Exact dimer ground states of a spin-(½, ½, 1) chain with one dimer and a lone spin per cell

Each cell n ∈ ℤ has spins aₙ, bₙ and cₙ of lengths ½, ½ and 1 (ħ = 1), in that order. With Tₙ = aₙ + bₙ,

H = D + λV, D = Σₙ 0.5 Tₙ², V = Σₙ [cₙ·Tₙ₊₁ − cₙ·Tₙ + 2 aₙ₊₁·Tₙ].

Singlets on these dimers have energy 0. Bracket the range −λ₋ ≤ λ ≤ λ₊ in which no state is lower.

Bounds are rounded outwards (lower ones down, upper ones up), but values after ≈ are rounded to the nearest. Percentages come from the printed bounds.

If C is a spin, or a sum of spins, outside a dimer of total spin T, and has length at most ℓ, then −r T²/2 ≤ C·T ≤ ℓ T²/2, with r = 1 for ℓ = ½ and ℓ + 1 otherwise, the triplet being the worst case. H ≥ 0 as long as each dimer's term in D pays for its terms in λV.

For λ > 0, the terms of V, grouped by dimer, obey (cₙ₋₁ + aₙ₊₁)·Tₙ + aₙ₊₁·Tₙ − cₙ·Tₙ ≥ −(5/2 + 1 + 1) Tₙ²/2, so λ₊ ≥ 2/9. H is also the sum of the translates of

0.19 T₁² + 0.31 T₂² + λ[c₁·T₂ − 0.88 c₁·T₁ − 0.12 c₂·T₂ + 1.12 a₂·T₁ + 0.88 a₃·T₂],

which on a₁…a₃ first turns negative at |λ| = 0.2482 for total spin ½, 0.2517 for 3/2, 0.2580 for 5/2 and 0.3165 for 7/2 (and no sooner for any other), so λ₊ ≥ 0.248.

Any state with ⟨λV⟩ < 0 wins once |λ| > ⟨D⟩/|⟨V⟩|. Trial states that gained little or nothing are left out. As a product state that repeats every two cells, couple c₁ + a₃ (spin 3/2) with b₂ to total spin 1, pointing up, so that ⟨c₁·b₂⟩ = −5/6, ⟨b₂·a₃⟩ = −5/12, ⟨cᶻ₁⟩ = 5/6, ⟨aᶻ₃⟩ = 5/12 and ⟨bᶻ₂⟩ = −1/4; likewise c₂ + a₄ with b₃, pointing down. Per cell this has ⟨D⟩ = 41/48 and ⟨V⟩ = −35/12, so λ₊ ≤ 41/140 ≈ 0.2929. The best state of a finite run, with singlets and unpolarized lone spins elsewhere, gives λ₊ ≤ 0.2842 on c₁…b₄ (total spin 1) and 0.2811 on c₁…c₄ (1). Matrix-product states of bond dimension χ give λ₊ ≤ 0.9432/3.5058 ≤ 0.2691 (χ = 4), 0.8740/3.3137 ≤ 0.2638 (χ = 8), 0.8575/3.2719 ≤ 0.2621 (χ = 16) and 0.8575/3.2755 ≤ 0.2618 (χ = 32). Sharing each term among its copies in a cluster, equally or optimally, gives these lower bounds on λ₊:

best cluster tried of each length | equal shares | optimized | short of 0.2618 by | time
c₁…a₃ | 0.237 | 0.237 | 9.5% | 0.02 s
b₁…a₃ | 0.237 | 0.237 | 9.5% | 0.02 s
a₁…a₃ | 0.172 | 0.248 | 5.3% | 0.05 s
c₁…a₄ | 0.237 | 0.250 | 4.5% | 0.1 s
a₁…c₃ | 0.218 | 0.251 | 4.1% | 0.3 s
a₁…a₄ | 0.200 | 0.2548 | 2.7% | 2 s
a₁…b₄ | 0.213 | 0.2554 | 2.4% | 8 s

So 0.2554 ≤ λ₊ ≤ 0.2618. The lower bound comes from the row a₁…b₄, and the upper from the state with χ = 32, by separate certificates that are not printed.

For λ < 0, the terms of −V, grouped by dimer, obey cₙ·Tₙ − (cₙ₋₁ + aₙ₊₁)·Tₙ − aₙ₊₁·Tₙ ≥ −(2 + 3/2 + 1/2) Tₙ²/2, so λ₋ ≥ 1/4. H is also the sum of the translates of

(1/6) T₁² + (1/3) T₂² + λ[c₁·T₂ − (1/3) c₁·T₁ − (2/3) c₂·T₂ + (11/6) a₂·T₁ + (1/6) a₃·T₂],

which on a₁…a₃ first turns negative at |λ| = 0.3123 for total spin ½, 0.3129 for 3/2, 0.3726 for 5/2 and 0.4767 for 7/2 (and no sooner for any other), so λ₋ ≥ 0.312.

As a product state that repeats every two cells, couple c₁ with b₁ to total spin ½, pointing down, so that ⟨b₁·c₁⟩ = −1, ⟨cᶻ₁⟩ = −2/3 and ⟨bᶻ₁⟩ = 1/6; couple a₂ + c₂ (spin 3/2) with b₂ to total spin 1, pointing up, so that ⟨a₂·b₂⟩ = −5/12, ⟨b₂·c₂⟩ = −5/6, ⟨aᶻ₂⟩ = 5/12, ⟨cᶻ₂⟩ = 5/6 and ⟨bᶻ₂⟩ = −1/4; point a₁ up. Per cell this has ⟨D⟩ = 7/12 and ⟨V⟩ = 17/12, so λ₋ ≤ 7/17 ≈ 0.4118. Finite runs give λ₋ ≤ 0.3780 on c₁…c₂ (total spin 1), 0.3350 on c₁…b₃ (1), 0.3275 on c₁…c₃ (1), 0.3241 on c₁…b₄ (1) and 0.3238 on c₁…c₄ (2). The shares printed above for a₁…a₃ are rounded, so its optimized bound below is higher. Clusters give these lower bounds on λ₋:

best cluster tried of each length | equal shares | optimized | short of 0.3238 by | time
a₁…b₂ | 0.212 | 0.289 | 11% | 0.04 s
a₁…c₂ | 0.278 | 0.312 | 3.6% | 0.05 s
a₁…a₃ | 0.222 | 0.313 | 3.3% | 0.07 s
a₁…b₃ | 0.223 | 0.3144 | 2.9% | 0.1 s
a₁…c₃ | 0.264 | 0.3182 | 1.7% | 0.5 s
a₁…a₄ | 0.249 | 0.3183 | 1.7% | 2 s
a₁…b₄ | 0.243 | 0.3186 | 1.6% | 9 s

So 0.3186 ≤ λ₋ ≤ 0.3238. The lower bound comes from the row a₁…b₄, and the upper from the finite run c₁…c₄, by separate certificates that are not printed.